The form factor and contact density of a donor with a central-cell attraction, for l = 0

One particle moves in the 3D continuum with H = −½∇² + V, where V = −1/r − exp(−3r)/(2r). Its lowest state with angular momentum l = 0 is ψ, with energy E₀. Enclose the form factor F = ⟨sin(qr)/(qr)⟩ at q = 1 and the contact density 2π|ψ(0)|², using trial functions that are exp(−κr) times a polynomial of n terms. Bounds are rounded outwards. Widths are taken from the printed bounds; other table entries, intermediate steps and diagnostics use unrounded values.

The bound τ is rounded up, except where it multiplies another number. The table's energies E and the margin after “within” are rounded up too.

The exponential is at most 1, so V ≥ −3/(2r), and the second l = 0 level is at least that Coulomb problem's, β = −9/32.

Take the radial trial function φ = g = exp(−4r/3). Averages over the density g²r² are [rᵏ exp(−μr)] = (256/27)(k + 2)!/(8/3 + μ)^(k + 3). Hφ = hg, with h = 1/(3r) − 8/9 − exp(−3r)/(2r). So E = [h] = 4/9 − 8/9 − 128/867 = −1540/2601 ≈ −0.59208, and [h²] = 32/81 − 64/81 + 64/81 − 256/459 + 2048/7803 + 32/117 = 113600/304317 ≈ 0.373295, which before rounding leaves the variance σ² ≈ 0.022736. By Temple and Eckart, φ's angle to ψ has tan θ ≤ τ = σ/(β − E) = 0.15079/0.31083 ≈ 0.486.

Expanding ⟨ψ|A|φ⟩ about either state shows that their means differ by at most τ(Δ + Δ_ψ), where Δ and Δ_ψ are the standard deviations of A in φ and ψ. For A = sin(r)/(r), φ has ⟨A⟩ = 4096/5329 ≈ 0.7686 and ⟨A²⟩ = 16/25, so Δ = 0.2218. The gap limits ψ's spread: Aψ's excited part has the energy ½⟨A′²⟩, so Δ_ψ² ≤ ⟨A′²⟩/(2(β − E)) ≤ 0.6342², as |A′| ≤ 1/2. So ⟨A⟩ ≤ 0.7686 + 0.4851×(0.2218 + 0.6342) ≈ 1.184, and likewise ⟨A⟩ ≥ 0.353. Trivially, also ⟨A⟩ ≤ 1.

Schwinger's identity gives 2π|ψ(0)|² = ⟨V′⟩, so take A = V′ = 1/r² + (1/(2r²) + 3/(2r)) exp(−3r), which lies between 0 and 3/(2r²) ≤ 12T by Hardy's inequality. For l = 0, the kinetic energy T obeys T/2 − 3/(2r) ≥ −9/4, so T ≤ 2(H + 9/4). The error δ = φ − ψ cos θ has ‖δ‖² ≤ τ²/(1 + τ²) = 0.190499 and, by Temple, ⟨δ|H − E₀|δ⟩ = E − E₀ ≤ σ²/(β − E) = 0.073147. So ⟨δ|T|δ⟩ ≤ 2(0.0731 + 0.190×1.658) < 0.778. In φ, ⟨A⟩ = 4192/867 ≈ 4.835, and since √⟨A⟩ is a norm, cos θ √⟨A⟩ in ψ is within 3.06 of 2.199. That gives [0.0, 34.2] for 2π|ψ(0)|².

Each row takes the round κ with the least τ, in a range set by a numerical estimate of ⟨r⟩, with round coefficients up to n = 2 and Ritz vectors beyond, all evaluated in exact rationals. The times leave out the search:
n | κ | ms | E | σ | τ | F in φ | in ψ | ⟨V′⟩ in φ | in ψ
1 | 4/3 | 0.4 | −0.592079 | 0.151 | 0.486 | 0.7686 | [0.35, 1.00] | 4.835 | [0.0, 34.2]
2 | 4/3 | 2 | −0.589729 | 0.148 | 0.481 | 0.7744 | [0.36, 1.00] | 4.991 | [0.0, 34.1]
3 | 8/5 | 2 | −0.600406 | 0.0254 | 0.0797 | 0.7199 | [0.649, 0.791] | 4.164 | [2.23, 6.74]
4 | no smaller τ found | – | – | – | – | – | – | – | –
6 | 7/4 | 7 | −0.600584 | 0.0111 | 0.0348 | 0.7167 | [0.685, 0.748] | 4.144 | [3.22, 5.19]
8 | 7/4 | 9 | −0.600585 | 0.00242 | 0.00760 | 0.7166 | [0.709, 0.724] | 4.146 | [3.93, 4.37]
12 | 2 | 18 | −0.600585 | 0.000104 | 0.000325 | 0.71665 | [0.71636, 0.71694] | 4.146 | [4.136, 4.155]

The last intervals are 0.081% and 0.46% of their middles wide. Finite differences (uncertified) give F = 0.7166 and 2π|ψ(0)|² = 4.146, and the rest of the spectrum from −0.136, so β keeps 69% of the gap. The worked φ's true tan θ is 0.11, against 0.49. For F, the true Δ_ψ is 0.264, against the last row's bound of 0.626. The worked φ's own value at the origin would give 4.741, and its ⟨V′⟩ is 4.835.